Sums of squares for a spin-½ chain with XXZ, X and Z terms

Each site n ∈ ℤ has a spin ½, with Pauli matrices Xₙ, Yₙ, Zₙ, and

H = Σₙ [XₙXₙ₊₁Zₙ₊₂ − 2 Xₙ + 2 Zₙ].

Bound the ground-state energy per site, e, by writing H as a constant plus squares.

Bounds are rounded outwards (lower ones down, upper ones up), but values after ≈ are rounded to the nearest. Gaps come from the printed numbers.

Term by term, e ≥ −5. Anticommuting terms do better, with a term shared among its translates where that helps: (−2X₁ + 2Z₁)² = 8 and ((1/3)X₁X₂Z₃ + (1/3)X₂X₃Z₄ + (1/3)X₃X₄Z₅)² = 1/3, so e ≥ −√8 − √(1/3) ≥ −3.406.

A square A†A has a nonnegative mean, and a Pauli string's lies in [−1, 1]. Write ≃ for equality once summed over translates.
A = 8 + 2X₂ − 7X₃ + 5Z₃ + 2X₁X₂Z₃ has A†A = 146 + 32X₂ − 112X₃ + 80Z₃ + 20X₁X₂ − 28X₂X₃ + 20X₂Z₃ + 8X₁Z₃ + 32X₁X₂Z₃ ≃ 146 − 80X₁ + 80Z₁ − 8X₁X₂ + 20X₁Z₂ + 8X₁Z₃ + 32X₁X₂Z₃.
B = 11 − 7X₃ + 7Z₃ + X₁X₂Z₃ + X₂X₃Z₄ + 2X₃X₄Z₅ has B†B = 225 − 154X₃ + 154Z₃ + 14X₁X₂ − 28X₄Z₅ − 14X₂Z₄ + 22X₁X₂Z₃ + 22X₂X₃Z₄ + 44X₃X₄Z₅ ≃ 225 − 154X₁ + 154Z₁ + 14X₁X₂ − 28X₁Z₂ − 14X₁Z₃ + 88X₁X₂Z₃.
The summand of H is then ≃ (1/95) A†A + (1/133) B†B − 113/35 − (2/95) X₁X₂ + (2/95) X₁Z₃ + (1/665) X₁X₂Z₃, so e ≥ −113/35 − 2/95 − 2/95 − 1/665 = −2176/665 ≈ −3.2722.

Matrix-product states of bond dimension χ give e ≤ −3.2036 (χ = 2) and −3.211237 (χ = 4 to 32). From its unrounded means, the best has ⟨A†A⟩ = 2.18 and ⟨B†B⟩ = 2.37. With their weights these contribute 0.0229 + 0.0178 = 0.0407 to its excess of about 0.0609 over −2176/665, and the leftover strings the rest. The best product state found has −3.195272, which puts the correlation energy at about 0.015965. Gaps to −3.211237 below are fractions of that.

A semidefinite program finds the best squares built from all strings, of limited length, in a window of sites, with leftover terms of H bounded by their size:

most factors | most sites spanned | window | strings | e ≥ | gap | time
1 | 1 | 4 | 13 | −3.829 | 39× | 0.01 s
1 | 1 | 12 | 37 | −3.829 | 39× | 0.02 s
2 | 2 | 4 | 40 | −3.224 | 80% | 0.02 s
2 | 2 | 10 | 112 | −3.2128 | 9.8% | 0.3 s
2 | 3 | 6 | 100 | −3.21162 | 2.4% | 0.2 s
3 | 3 | 4 | 112 | −3.224 | 80% | 0.1 s
3 | 3 | 6 | 208 | −3.21155 | 2.0% | 2 s
2 | 3 | 10 | 184 | −3.211289 | 0.33% | 2 s

So −3.211289 ≤ e ≤ −3.211237. The lower bound comes from the row (2, 3, 10), by a separate certificate that is not printed. The row (2, 3, 6) falls from −3.21162 to −3.21169 when the squares may not use YₙYₙ₊₁ anywhere, −3.21169 without YₙZₙ₊₁, −3.21168 without ZₙYₙ₊₁, −3.21167 without Yₙ, −3.21167 without XₙYₙ₊₁, −3.21166 without XₙZₙ₊₁, −3.21166 without Zₙ and −3.21166 without Xₙ. Other strings, which it uses no more than these, were not tested.

uncertified mean | best row's optimum | trial state
XₙXₙ₊₁Zₙ₊₂ | −0.405 | −0.404
Xₙ | 0.756 | 0.756
Zₙ | −0.648 | −0.648
XₙXₙ₊₁ | 0.565 | 0.565
XₙZₙ₊₁ | −0.497 | −0.497
XₙZₙ₊₂ | −0.518 | −0.518